A Delsarte–Yudin test of the 2-element subsets of 18 objects with all antipodes as a ground state of −ln r on S¹⁶

N = 306 classical particles lie on the unit sphere in ℝ¹⁷, and r is the chord between two. The energy E sums −ln r over all 46665 pairs, and E₀ is its minimum. The candidate is the vectors in ℝ¹⁸ with 2 entries 16 and 16 entries −2, normalized, in the hyperplane of zero sum, together with their negatives.

Bounds are rounded outwards (lower ones down, upper ones up). Unlike other decimals, differences from a bound (also as percentages) use its printed value.

Each has squared length 576. Moving j of the positive entries, in C(2, j) C(16, j) ways, lowers the dot product by 324j, so the inner product of the unit vectors is 1 − (9/16)j. The negatives repeat each count with the opposite sign.

With t = x·y = 1 − r²/2, a pair has f(t) = −½ ln(2 − 2t). The zonal polynomials of S¹⁶ are P₁ = t, P₂ = (17t² − 1)/16, P₃ = (19t³ − 3t)/16, P₄ = (133t⁴ − 38t² + 1)/96, P₅ = (161t⁵ − 70t³ + 5t)/96, … Decimals are calculated from unrounded values, and then rounded.
t | partners n | f | P₂ | P₃ | P₄ | P₅
−1 | 1 | −0.693147 | 1 | −1 | 1 | −1
−7/16 | 32 | −0.528026 | 577/4096 | −1141/65536 | −0.014592 | 0.011393
−1/8 | 120 | −0.405465 | −47/1024 | 173/8192 | 599/131072 | −5387/1048576
1/8 | 120 | −0.279808 | −47/1024 | −173/8192 | 599/131072 | 5387/1048576
7/16 | 32 | −0.0588915 | 577/4096 | 1141/65536 | −0.014592 | −0.011393
So E/N = ½ Σ n f = −50.8536. The candidate's structure factors S_k = 1 + Σ n P_k are S₁ = 0, S₂ = 0, S₃ = 0, S₄ = 70875/32768, S₅ = 0, so it's a 3-design. Any configuration's S_k are sums of squares, and for h = Σ c_k P_k,
2E/N = 306c₀ − h(1) + Σ n (f − h) + Σ_(k≥1) c_k S_k.
A bound needs h ≤ f and c₁, c₂, … ≥ 0.

In an ideal 4-design, the 305 partners would have Σt = −1, Σt² = 17, Σt³ = −1, Σt⁴ = 35/19. Radau quadrature puts them at −1 and the roots of 19t² − 1, that is at −1, −0.2294, 0.2294, with weights 1, 152, 152. Let h touch f nearby. The divided differences of f at −1, −1/4, −1/4, 1/4, 1/4 are
order 0: −0.693147, −0.458145, −0.458145, −0.202733, −0.202733
order 1: 0.313336, 0.4, 0.510826, 0.666667
order 2: 0.115552, 0.221651, 0.311682
order 3: 0.0848791, 0.180062
order 4: 0.076146
Newton's products expand as
t + 1 = 1 + P₁
(t + 1)(t + 1/4) = 21/68 + (5/4) P₁ + (16/17) P₂
(t + 1)(t + 1/4)² = 41/272 + (219/304) P₁ + (24/17) P₂ + (16/19) P₃
(t + 1)(t + 1/4)²(t − 1/4) = 97/20672 + (145/1216) P₁ + (53/119) P₂ + (20/19) P₃ + (96/133) P₄
So h = −0.330975 + 0.528003 P₁ + 0.262498 P₂ + 0.151631 P₃ + 0.0549626 P₄. The slack f − h = (t + 1)(t + 1/4)²(t − 1/4)² f⁽⁵⁾(ξ)/120 is nonnegative, like every derivative of f. Hence E₀/N ≥ (306c₀ − h(1))/2 ≈ (306 × (−0.330975) − 0.66612)/2, and
−50.973 ≤ E₀/N ≤ −50.853.

These bounds differ by 0.120, which is 26% of the 0.458 saved over random positions. Of the slack, 5.6% comes from t = −7/16, 5.3% from t = −1/8, 8.4% from t = 1/8, 30.6% from t = 7/16 and 50.1% from S₄.

Lower degrees give −53.2 (degree 1, contacts at −0.003), −51.76 (degree 2, contacts at −1, 0.053) and −51.01 (degree 3, contacts at −0.265, 0.21).